Magnetization steps of spins 1/2 on a sawtooth chain of 5 triangles

All 11 sites have spin s = 1/2. H = Σ J Sᵢ·Sⱼ over 15 bonds:
J = 2 on 1–2, 2–3, 3–4, 4–5, 5–6, 6–7, 7–8, 8–9, 9–10, 10–11
J = 1 on 1–3, 3–5, 5–7, 7–9, 9–11
Bound the lowest energy E(S) of each total spin. With M the total Sᶻ, which M are provably the ground state's in H − hM?

Bounds on E(S) are rounded outwards (lower ones down, upper ones up). Gaps, steps and percentages come from the printed numbers.

The polarized state has E(11/2) = 10×0.5 + 5×0.25 = 6.25. A magnon Σ uᵢS⁻ᵢ lowers this by ε if εuᵢ = Σⱼ J sⱼ(uᵢ − uⱼ). Here Σⱼ J sⱼ is 1.5 on {1,11}, 2 on {2,4,6,8,10} and 3 on {3,5,7,9}, which leads to ε(ε − 4)⁴(ε³ − 4ε² + (15/4)ε − 1/2)(ε³ − 5ε² + (29/4)ε − 11/4) = 0. The largest ε is 4 (4-fold). Magnons are bosons whose hard cores and SᶻSᶻ repulsion (J > 0) only raise the energy, so E(11/2 − k) ≥ 6.25 − 4k, and ε is the saturation field. A mode with this ε has u = 1 on {2,4} and −2 on {3}, and 0 elsewhere. Another lives on {6,7,8}. No bond joins these sets, so the bound is attained for k ≤ 2, and M jumps by at least 2 at h = 4.

For S = 5/2, split H − 2.4M into solvable pieces, whose minima add up to a lower bound. S(A) sums the spins on the sites A, and a ⊗ b → c gives the sizes of two spins and of their sum. M′ is a piece's own M:
  S₁·S₂ − M′ is least at 1/2 ⊗ 1/2 → 0: −0.75 − 1×0 = −0.75; likewise S₁₀·S₁₁
  0.2 S₄·S₅ − 0.2M′ is least at 1/2 ⊗ 1/2 → 0: 0.2×(−0.75) − 0.2×0 = −0.15; likewise S₇·S₈
  −0.2 S₅·S₇ is least at 1/2 ⊗ 1/2 → 1: 0.2×(−0.25) = −0.05
  S₃·S(2,4) is least at 1/2 ⊗ 1 → 1/2: −1; likewise S₉·S(8,10)
  0.8 S₅·S(4,6) − 1.2M′ is least at 1/2 ⊗ 1 → 1/2: 0.8×(−1) − 1.2×(1/2) = −1.4; likewise S₇·S(6,8)
  0.5 S(1,2,3)² − 1.4M′ is least at spin 1/2: 0.5×0.75 − 1.4×(1/2) = −0.325; likewise S(9,10,11)²
  0.5 S(3,4,5)² − M′ is least at spin 1/2: 0.5×0.75 − 1×(1/2) = −0.125; likewise S(7,8,9)²
  0.6 S(5,6,7)² is least at spin 1/2: 0.6×0.75 = 0.45
Bonds in several pieces get their full J: 2×1 = 2 on 1–2, 2–3, 3–4; 1 + 0.8 + 0.2 = 2 on 4–5; 1.2 + 0.8 = 2 on 5–6; 1.2 − 0.2 = 1 on 5–7 (and bonds equivalent by symmetry). The pieces' fields total 1.4 + 1 = 2.4 on 1, 2, 3, 9, 10, 11; 1.2 + 1 + 0.2 = 2.4 on 4, 5, 7, 8; 2×1.2 = 2.4 on 6. Subtract the squares' s(s+1) terms, 5.85. The sum is −2×0.75 − 2×0.15 − 0.05 − 2×1 − 2×1.4 − 2×0.325 − 2×0.125 + 0.45 − 5.85 = −12.95, so at M = S, E(S) ≥ −12.95 + 2.4S.

A moment bound minimizes ⟨H⟩ requiring only ⟨O†O⟩ ≥ 0 for spin polynomials O of a given degree (at degree 3, scalars and vectors on connected sites), and that S² acts as S(S+1) in the moments used. From degree 2 it also uses two facts about a sector's lowest state: ⟨[H, Sᵢ·Sⱼ×Sₖ]⟩ = 0, and ⟨[O, [H, O]]⟩ ≥ 0 for O = Σ c Sᵢ·Sⱼ. At S = 5/2 the sizes are 30 (<0.1 s), 540 (0.5 s) and 1176 (1 s) moments. Certified bounds on E(S), with the pieces retuned for each S:
S | multiplets | magnons ≥ | pieces ≥ | degree 1 ≥ | degree 2 ≥ | degree 3 ≥ | trial ≤
9/2 | 10 | 2.250 | 1.750 | −4.442 | 2.026 | 2.234 | 2.250
7/2 | 44 | −1.750 | −2.750 | −7.126 | −1.917 | −1.765 | −1.750
5/2 | 110 | −5.750 | −6.917 | −9.126 | −5.239 | −5.150 | −5.141
3/2 | 165 | −9.750 | −8.750 | −10.550 | −7.331 | −7.268 | −7.256
1/2 | 132 | −13.750 | −8.750 | −11.251 | −8.313 | −8.312 | −8.311

Relative to the spectrum's width, about 6.25 + 8.311 = 14.561, the worst gaps to the trial energies are 37% for magnons (at S = 1/2), 12% for pieces (at S = 5/2), 46% for degree 1 (at S = 9/2), 1.5% for degree 2 (at S = 9/2) and 0.11% for degree 3 (at S = 9/2).

M = S is lowest wherever its trial energy − hS is below the lower bound − hS′ of every other spin S′. That proves these steps below saturation:
  M = 1/2 between h = 0 and −7.268 + 8.311 = 1.043
  M = 3/2 between h = −7.256 + 8.312 = 1.056 and −5.15 + 7.256 = 2.106
  M = 5/2 between h = −5.141 + 7.268 = 2.127 and −1.75 + 5.141 = 3.391
  M = 7/2 between h = −1.75 + 5.15 = 3.4 and 2.25 + 1.75 = 4
The widest of these, at 5/11 of the full M, spans 32% of the saturation field.